Stark shift of oxolan-2-one at 3 kV/cm

Treat oxolan-2-one (SMILES O=C1CCCO1), in one puckered conformation, as a rigid rotor with principal axes a, b and c, ignoring nuclear spin and any torsion or inversion (whose tunnelling can average away a component of a real dipole). Its calculated dipole (B3LYP/def2-SVPD) is 4.52 D along the a axis, 1.48 D along the b axis and 0.4 D along the c axis. With no angular momentum about the field, a state is a function of the field's direction n = (x, y, z) in the frame (a, b, c). In GHz, with its rounded rotational constants, a coupling of 0.5034 per D·kV/cm and L = −i n×∇ on the unit sphere,

H = 7.28 L_x² + 3.57 L_y² + 2.55 L_z² − 6.83x − 2.24y − 0.6z.

Bound its lowest eigenvalue E, and how well 3 kV/cm orients the dipole. All claims are about this model, not about experiment.

Bounds, including derived ones and any figure marked "at least", are rounded outwards (lower ones down, upper ones up), and the field term's minimum is rounded down. Gaps and percentages come from the printed bounds.

The field term alone gives E ≥ −7.21294. To use the kinetic energy, take Barta's bound E ≥ min Hψ/ψ with ψ = exp(k·n). The linear part of this local energy is (6.12k_x − 6.83)x + (9.83k_y − 2.24)y + (10.85k_z − 0.6)z, and the rest is −7.28(n×k)_x² − 3.57(n×k)_y² − 2.55(n×k)_z². Cancelling the linear part, with k ≈ (1.12, 0.228, 0.0553), proves E ≥ −4.84. The better choice k = (0.73, 0.17, 0.043) has

Hψ/ψ ≈ −2.3624x − 0.5689y − 0.1335z − 0.0803x² + 0.6329xy + 0.2241xz − 1.3724y² + 0.1064yz − 2.1128z².

Add 2.125(x² + y² + z² − 1), which is zero, and complete the squares:

2.045(x + 0.1548y + 0.05481z − 0.5777)² + 0.7037(y + 0.05098z − 0.1444)² + 0.004184(z + 0.7632)² − 2.8245.

Done in exact fractions, this gives E ≥ −2.825.

From above, k = (0.9, 0.2, 0.05) has |⟨n⟩| = coth 2|k| − 1/(2|k|) = 0.509523, with |k| = 0.923309, and energy (0.509523/0.923309)(3.06·0.9² + 4.915·0.2² + 5.425·0.05² − 6.83·0.9 − 2.24·0.2 − 0.6·0.05). Hence E ≤ −2.172.

For a convergent ladder, keep the spherical harmonics up to J, and within the rest replace the field term by its minimum, about −7.21294. That lowers H and leaves only shell J + 1 coupled; higher shells lie above 2.55(J + 2)(J + 3) − 7.21294. At J = 0 the coupled levels solve E = −6.83²/[3(−1.093 − E)] − 2.24²/[3(2.617 − E)] − 0.6²/[3(3.637 − E)], and the bound is the least of all these.

J | lower | Ritz (upper) | gap/|E| | time
0 | −4.7 | 0 | 215% | 5 ms
1 | −2.27 | −2.05 | 10% | 5 ms
2 | −2.1913 | −2.1884 | 0.13% | 6 ms
3 | −2.190748 | −2.190733 | 0.00068% | 6 ms
4 | −2.1907464 | −2.1907462 | 9.1×10⁻⁶% | 8 ms

So the exponentials miss E by 29% from below and 0.86% from above, and the ladder passes them at J = 1 and J = 2. Second-order perturbation theory, −(6.83²/6.12 + 2.24²/9.83 + 0.6²/10.85)/3 = −2.722, is too low by at least 0.53. Harmonic libration about the field, with quanta 6.094 and 7.536, gives half their sum less 7.21294, or −0.398, too high by at least 1.7. Taken alone, the dipole along a gives [−2.0579, −2.0578], the dipole along b gives [−0.16813, −0.16812] and the dipole along c gives [−0.011052, −0.011051]; their sum is too low by at least 0.046.

E is concave in the field, and its slope against the relative field is −√(6.83² + 2.24² + 0.6²)⟨cos⟩, for the angle between dipole and field. At 2.97 and 3.03 kV/cm it is at least −2.15391 and −2.22777, against at most −2.19074 midway. So (−2.15391 + 2.19074)/0.01 ≤ √(6.83² + 2.24² + 0.6²)⟨cos⟩ ≤ (−2.19074 + 2.22777)/0.01, and for oxolan-2-one ⟨cos⟩ lies in [0.5106, 0.5134]. The last Ritz state has ⟨n⟩ = (0.502, 0.111, 0.027), uncertified, for a dipole along (0.947, 0.311, 0.083). The next eigenvalue of this H, 6.12 above E without a field, lies in [6.919820, 6.919822] by the last row's matrices, which is 9.11056 to 9.11057 above it.

Gaps and ratios use the printed bounds unless stated. Intermediate decimals and uncertified values are each rounded from full precision. The comparisons with E use the table's best bounds, which are tighter than the worked exponentials'.